Spin-3/2 Ising model on the kagome lattice, with J₁, J₂, J₃, h and D

The infinite kagome lattice consists of the integer points (x, y) with x and y not both even, with metric R² = x² + xy + y². Each site has a doubled spin S = ±1 or ±3, and H = Σ J SᵢSⱼ + Σ D Sᵢ² − Σ h Sᵢ, counting each pair once, with couplings labelled by symmetry class.

class | R² | example | pairs per site
1 | 1 | (1,0) to (0,1) | 2
2 | 3 | (−1,0) to (0,1) | 2
3 | 4 | (0,1) to (2,1), a site at its midpoint | 2

Bound the ground-state energy per site, E₀, for (J₁, J₂, J₃, h, D) = (6, −1, 1, 4, 7), (6, 1, 2, 15, 8), (4, −1, −1, 24, 5), (10, 9, 8, 277, 21), (10, 8, 10, 177, −3), (5, 3, 1, 19, 4) and (−3, 1, 1, 2, 1).

With spatial averages M = ⟨S⟩, Q = ⟨S²⟩ and C = ⟨SᵢSⱼ⟩, the energy per site is E = 2J₁C₁ + 2J₂C₂ + 2J₃C₃ − hM + DQ. An inequality that holds in every state of a small cluster can be averaged over all the cluster's symmetry images. That makes it a linear constraint on these moments in any configuration, periodic or not. Below, a, b, c, … are the values on a cluster's sites, in order, and brackets give the classes of their pairs. Each step adds a constraint that the last optimum violates, and minimizes E again. The steps were picked from a wider search, with the final certificate known.

For (6, −1, 1, 4, 7), E = −4M + 7Q + 12C₁ − 2C₂ + 2C₃. Term by term, E ≥ −149 at the moments (M, Q, C₁, C₂, C₃) = (3, 1, −9, 9, −9).
On the site a (1,0), ⟨(a−2)²⟩ = 4 − 4M + Q ≥ 1, as the sum is odd, so L₁ = 3 − 4M + Q ≥ 0. It was −8 at the last optimum; now linear programming gives E ≥ −141 at (1, 1, −9, 9, −9).
On (1,0), (0,1) [in class 1], (a+b−1)² ≥ 1 gives L₂ = −2M + Q + C₁ ≥ 0. It was −10; now E ≥ −111 at (−3, 3, −9, 9, −9).
On the sites of L₂, (a+b+1)² ≥ 1 gives L₃ = 2M + Q + C₁ ≥ 0. It was −12; now E ≥ −81 at (0, 9, −9, 9, −9).
On the equilateral triangle a (1,0), b (0,1), c (1,1) [all pairs in class 1], (a+b+c)² ≥ 1 gives L₄ = −1 + 3Q + 6C₁ ≥ 0. It was −28; now E ≥ −103/3 at (7/3, 9, −13/3, 9, −9).
On (0,1), (1,1), (2,1) [ab, bc in class 1; ac in 3], (a+b+c)² ≥ 1 gives L₅ = −1 + 3Q + 4C₁ + 2C₃ ≥ 0. It was −28/3; now E ≥ −25 at (7/3, 9, −13/3, 9, −13/3).
On the sites of L₄, (a+b+c−2)² ≥ 1 gives L₆ = 1 − 4M + Q + 2C₁ ≥ 0. It was −8; now E ≥ −17 at (1/3, 1, −1/3, 9, −1/3).
On (−1,0), (0,1) [in class 2], (b−a+1)² ≥ 1 gives L₇ = Q − C₂ ≥ 0. It was −8, but (1/3, 9, −13/3, 9, −13/3) still reaches −17.
On the sites of L₄, ab + ac + bc ≥ −9 in all 4³ states, so L₈ = 3 + C₁ ≥ 0. It was −4/3; now E ≥ −35/3 at (1/3, 19/3, −3, 19/3, −3).
The certificate is E + 35/3 = (1/3)L₄ + L₅ + L₆ + 2L₇ + 4L₈, in which no term is negative. From above, a search of periodic cells suggests S = −3 where x − y ≡ 0 mod 3; S = +3 for 2; otherwise S = +1 (9-site √3×√3 cell). Per cell SᵢSⱼ sums to −54 over 18, 114 over 18 and −54 over 18 pairs, which matches the optimum, so E₀ = −35/3.
Relative to the ordering energy (a uniformly random configuration’s energy minus this one’s), 35 + 35/3 = 140/3, the gap went 294%, 277%, 213%, 149%, 49%, 29%, 11%, 11%, 0, and dropping one constraint reopens it to 5.7% (L₄), 26% (L₅), 11% (L₆), 11% (L₇) or 11% (L₈). The simpler choice of S = −1 where x + y ≡ 0 mod 2; otherwise S = +1 (3-site cell) has moments (1/3, 1, −1/3, −1/3, 1), so the certificate's nonzero terms are L₅ = 8/3, L₇ = 4/3 and L₈ = 8/3, and it lies 8/3 + 2·(4/3) + 4·(8/3) = 16 above the lower bound.

For (6, 1, 2, 15, 8), E = −15M + 8Q + 12C₁ + 2C₂ + 4C₃. With L₁ to L₈, E ≥ −32 at (2, 5, 1, −9, −9).
On (0,1), (2,1) [in class 3], (a+b−1)² ≥ 1 gives L₉ = −2M + Q + C₃ ≥ 0. It was −8; now E ≥ −25 at (1, 9, −3, −9, −7).
On a (1,0), b (0,1), c (1,1), d (2,1) [ab, ac, bc, cd in 1; ad in 2; bd in 3], ⟨(a+b+c+d−1)²⟩ = 1 − 8M + 4Q + 8C₁ + 2C₂ + 2C₃ ≥ 1, so L₁₀ = −4M + 2Q + 4C₁ + C₂ + C₃ ≥ 0. It was −14; now E ≥ −1/3 at (1/3, 1, −1/3, 1, −1/3).
The certificate is E + 1/3 = (5/12)L₄ + (3/4)L₆ + 2L₉ + 2L₁₀. Take S = −1 where x − y ≡ 0 mod 3; otherwise S = +1 (9-site √3×√3 cell). Per cell SᵢSⱼ sums to −6 over 18, 18 over 18 and −6 over 18 pairs, which matches the optimum, so E₀ = −1/3.
Relative to the ordering energy, 40 + 1/3 = 121/3, the gap went 79%, 61%, 0, and dropping one constraint reopens it to 6.6% (L₆), 19% (L₉) or 61% (L₁₀). Dropping just L₄ costs nothing. For general couplings the multipliers are (4J₁ − 12J₂ + 4J₃ − h)/12 on L₄, (h − 4J₂ − 4J₃)/4 on L₆, 2J₃ − 2J₂ on L₉, 2J₂ on L₁₀ and 2J₂ + D − J₁ − 2J₃ on (−1 + Q). Varying h alone, the proof holds for 12 ≤ h ≤ 20.

For (4, −1, −1, 24, 5), E = −24M + 5Q + 8C₁ − 2C₂ − 2C₃. With L₁ to L₁₀, E ≥ −55 at (3, 9, 1, 9, 9).
On the sites of L₂, (a+b−3)² ≥ 1 gives L₁₁ = 4 − 6M + Q + C₁ ≥ 0. It was −4; now E ≥ −47 at (2, 9, −1, 9, 9).
On the sites of L₂, −3a − 3b + ab ≥ −9 in all 4² states, so L₁₂ = 9 − 6M + C₁ ≥ 0. It was −4; now E ≥ −39 at (3/2, 5, 0, 5, 9).
On (1,0), (0,1), (2,1) [ab in 1; ac in 2; bc in 3], (a+b−c)² ≥ 1 gives L₁₃ = −1 + 3Q + 2C₁ − 2C₂ − 2C₃ ≥ 0. It was −14; now E ≥ −25 at (3/2, 5, 0, 5, 2).
On the sites of L₄, (a+b+c−4)² ≥ 1 gives L₁₄ = 5 − 8M + Q + 2C₁ ≥ 0. It was −2; now E ≥ −23 at (1, 9, −3, 9, 1).
On the rectangle a (1,0), b (0,1), c (2,1), d (1,2) [ab, cd in 1; ac, bd in 2; ad, bc in 3], ⟨(a+b−c−d+1)²⟩ = 1 + 4Q + 4C₁ − 4C₂ − 4C₃ ≥ 1, so L₁₅ = Q + C₁ − C₂ − C₃ ≥ 0. It was −4; now E ≥ −15 at (2, 5, 3, 5, 3).
The certificate is E + 15 = 3L₁₄ + 2L₁₅. Take S = −3 where y ≡ 0 mod 2; otherwise S = +3 (3-site cell). Per cell SᵢSⱼ sums to −18 over 6, −18 over 6 and 54 over 6 pairs, and the moments are (1, 9, −3, −3, 9), so E₀ = −15.
Relative to the ordering energy, 25 + 15 = 40, the gap went 100%, 80%, 60%, 25%, 20%, 0, and dropping one constraint reopens it to 15% (L₁₄) or 20% (L₁₅).

For (10, 9, 8, 277, 21), E = −277M + 21Q + 20C₁ + 18C₂ + 16C₃. With L₁ to L₁₅, E ≥ −672 at (3, 9, 9, −9, −3).
On the sites of L₁₃, (a+b+c−6)² ≥ 1 gives L₁₆ = 35 − 36M + 3Q + 2C₁ + 2C₂ + 2C₃ ≥ 0. It was −52; now E ≥ −1269/4 at (5/4, 9, −3/2, −9, 2).
On the sites of L₁₅, ⟨(a+b+c+d−7)²⟩ = 49 − 56M + 4Q + 4C₁ + 4C₂ + 4C₃ ≥ 1, so L₁₇ = 12 − 14M + Q + C₁ + C₂ + C₃ ≥ 0. It was −5; now E ≥ −263 at (2, 5, 3, −1, 9).
On a (1,0), b (0,1), c (1,1), d (2,1), e (1,2) [ab, ac, bc, cd, ce, de in 1; ad, be in 2; ae, bd in 3], ⟨(a+b+c+d+e−10)²⟩ = 100 − 100M + 5Q + 12C₁ + 4C₂ + 4C₃ ≥ 1, so L₁₈ = 99 − 100M + 5Q + 12C₁ + 4C₂ + 4C₃ ≥ 0. It was −8; now E ≥ −261 at (2, 5, 4, −2, 9).
On (1,−1), (−1,0), (0,1) [all pairs in class 2], (a+b+c−6)² ≥ 1 gives L₁₉ = 35 − 36M + 3Q + 6C₂ ≥ 0. It was −34; now E ≥ −749/3 at (2, 5, 4, 11/3, 10/3).
The certificate is E + 749/3 = (9/4)L₁ + (5/4)L₁₆ + (23/2)L₁₇ + (1/2)L₁₈ + (1/3)L₁₉. Take S = +3 where 3x + y ≡ 0, 1, 3, 4 mod 8; otherwise S = +1 (12-site cell). Per cell SᵢSⱼ sums to 96 over 24, 88 over 24 and 80 over 24 pairs, which matches the optimum, so E₀ = −749/3.
Relative to the ordering energy, 105 + 749/3 = 1064/3, the gap went 119%, 19%, 3.8%, 3.2%, 0, and dropping one constraint reopens it to 0.39% (L₁), 1.4% (L₁₆), 10% (L₁₇), 1.1% (L₁₈) or 3.2% (L₁₉). For general couplings the multipliers are (9J₁ + 4J₂ − J₃ − h + 8D)/4 on L₁, (h − 10J₁ − 8J₂ − 2J₃ − 4D)/4 on L₁₆, (8J₁ + 8J₂ + 8J₃ − h + 4D)/2 on L₁₇, (J₁ − J₃)/4 on L₁₈ and (J₂ − J₃)/3 on L₁₉. Varying J₂ alone, the proof holds for 8 ≤ J₂ ≤ 77/8.

For (10, 8, 10, 177, −3), E = −177M − 3Q + 20C₁ + 16C₂ + 20C₃. With L₁ to L₁₉, E ≥ −8045/21 at (2/7, 9, 1/21, −181/21, −59/7).
On the sites of L₇, (a+b−1)² ≥ 1 gives L₂₀ = −2M + Q + C₂ ≥ 0. It was −4/21; now E ≥ −765/2 at (3/10, 9, 0, −42/5, −42/5).
On the sites of L₉, −3a − 3b + ab ≥ −9 in all 4² states, so L₂₁ = 9 − 6M + C₃ ≥ 0. It was −6/5; now E ≥ −2197/6 at (1/2, 9, −2/3, −22/3, −6).
On the rectangle a (1,0), b (0,1), c (2,1), d (1,2), add these lines, whose means follow the arrows:
  −3(a + b + c + d) → −12M
  ab + cd → 2C₁
  ac + bd → 2C₂
  ad + bc → 2C₃
Over 4⁴ states the least sum is −18, so L₂₂ = 9 − 6M + C₁ + C₂ + C₃ ≥ 0. It was −8; now E ≥ −579/2 at (3/2, 9, 3/4, −3/4, 0).
On the sites of L₇, −3a − 3b + ab ≥ −9 in all 4² states, so L₂₃ = 9 − 6M + C₂ ≥ 0. It was −3/4; now E ≥ −8946/31 at (45/31, 9, 9/31, −9/31, −9/31).
On a (1,0), b (0,1), c (1,1), d (2,1), e (1,2), add:
  −6(a + b + c + d + e) → −30M
  ab + ac + bc + cd + ce + de → 6C₁
  ad + be → 2C₂
  ae + bd → 2C₃
Over 4⁵ states the least sum is −36, so L₂₄ = 18 − 15M + 3C₁ + C₂ + C₃ ≥ 0. It was −108/31; now E ≥ −1926/7 at (9/7, 9, 9/7, −9/7, −9/7).
The certificate is E + 1926/7 = (54/7)L₂₁ + (59/7)L₂₂ + (26/7)L₂₃ + (27/7)L₂₄ + 3(9 − Q). Take S = −3 at (1,0), (3,0), (0,1), (3,1), (0,3), (1,3); otherwise S = +3, with periods (6,−2), (2,4) (21-site √7×√7 cell). Per cell SᵢSⱼ sums to 54 over 42, −54 over 42 and −54 over 42 pairs, which matches the optimum, so E₀ = −1926/7.
Relative to the ordering energy, −15 + 1926/7 = 1821/7, the gap went 41%, 41%, 35%, 5.5%, 5.2%, 0, and dropping one constraint reopens it to 12% (L₂₁), 29% (L₂₂), 1.9% (L₂₃) or 5.2% (L₂₄). As M = 9/7 − (2/21)L₂₁ + (1/7)L₂₂ − (2/21)L₂₃ − (1/21)L₂₄, any configuration within ε of E₀ has 9/7 − (1/39)ε ≤ M ≤ 9/7 + (1/59)ε.

For (5, 3, 1, 19, 4), E = −19M + 4Q + 10C₁ + 6C₂ + 2C₃. With L₁ to L₂₄, E ≥ −42 at (0, 9, −3, −9, 3).
On the sites of L₁₉, (a+b+c−2)² ≥ 1 gives L₂₅ = 1 − 4M + Q + 2C₂ ≥ 0. It was −8; now E ≥ −79/3 at (1/3, 26/3, −3, −25/6, 1/6).
On the sites of L₁₉, ab + ac + bc ≥ −9 in all 4³ states, so L₂₆ = 3 + C₂ ≥ 0. It was −7/6; now E ≥ −463/19 at (11/19, 139/19, −3, −3, 51/19).
On the sites of L₁₈, ⟨(a+b+2c+d+e−3)²⟩ = 9 − 36M + 8Q + 20C₁ + 4C₂ + 4C₃ ≥ 1, so L₂₇ = 2 − 9M + 2Q + 5C₁ + C₂ + C₃ ≥ 0. It was −74/19; now E ≥ −118/7 at (6/7, 59/7, −3, −3, 48/7).
On a cluster of 5 sites, optimized weights (not listed), checked on all 4⁵ states, give L₂₈ = 33 − 68M + 11Q + 30C₁ + 8C₂ + 6C₃ ≥ 0. It was −38/7; now E ≥ −149/9 at (5/9, 65/9, −3, −3, 59/9).
The certificate is E + 149/9 = (1/18)L₂₅ + (34/9)L₂₆ + (5/3)L₂₇ + (1/18)L₂₈. Take S = +1 where 3x + 2y ≡ 1 mod 6; S = −3 for 0, 2, 4; otherwise S = +3 (9-site cell). Per cell SᵢSⱼ sums to −54 over 18, −54 over 18 and 118 over 18 pairs, which matches the optimum, so E₀ = −149/9.
Relative to the ordering energy, 20 + 149/9 = 329/9, the gap went 70%, 27%, 21%, 0.83%, 0, and dropping one constraint reopens it to 0.53% (L₂₅), 24% (L₂₆), 5.8% (L₂₇) or 0.83% (L₂₈). The simpler choice of S = −3 at (1,0); S = +3 at (0,1); otherwise S = +1, with periods (2,0), (0,2) (3-site cell) has moments (1/3, 19/3, −3, −3, 19/3), so the certificate's nonzero term is L₂₈ = 4, and it lies (1/18)·4 = 2/9 above the lower bound.

For (−3, 1, 1, 2, 1), E = −2M + Q − 6C₁ + 2C₂ + 2C₃. With L₁ to L₂₈, E ≥ −69 at (0, 9, 9, −3, −9).
On the sites of L₅, −ab + ac − bc ≥ −9 in all 4³ states, so L₂₉ = 9 − 2C₁ + C₃ ≥ 0. It was −18; now E ≥ −39 at (−1, 1, 9, −3, 9).
On (1,0), (−1,1), (0,1) [ac, bc in 1; ab in 2], ab − ac − bc ≥ −9 in all 4³ states, so L₃₀ = 9 − 2C₁ + C₂ ≥ 0. It was −12; now E ≥ −27 at (1, 1, 5, 1, 1).
On the sites of L₂, (a−b+1)² ≥ 1 gives L₃₁ = Q − C₁ ≥ 0. It was −4; now E ≥ −26 at (−1/2, 3, 3, −3, −3).
On a cluster of 7 sites, optimized weights (not listed), checked on all 4⁷ states, give L₃₂ = 180 − 48M + 37Q − 82C₁ + 33C₂ + 40C₃ ≥ 0. It was −150; now E ≥ −23 at (1, 9, 3, −3, −3).
The certificate is E + 23 = (2/19)L₂₁ + (1/38)L₂₅ + (16/19)L₂₉ + (41/38)L₃₀ + (1/38)L₃₂. Take S = −3 at (3,0), (0,1), (1,3); otherwise S = +3, with periods (2,2), (−2,4) (9-site √3×√3 cell). Per cell SᵢSⱼ sums to 54 over 18, −54 over 18 and −54 over 18 pairs, which matches the optimum, so E₀ = −23.
Relative to the ordering energy, 5 + 23 = 28, the gap went 164%, 57%, 14%, 11%, 0, and dropping one constraint reopens it to 31% (L₂₉), 41% (L₃₀) or 11% (L₃₂). Dropping just L₂₁ or L₂₅ costs nothing. As M = 1 − (21/76)L₂₁ + (37/152)L₂₅ + (41/76)L₂₉ − (41/152)L₃₀ − (1/152)L₃₂, any configuration within ε of E₀ has 1 − (21/8)ε ≤ M ≤ 1 + (37/4)ε.

The searches whose results were kept took 2 s.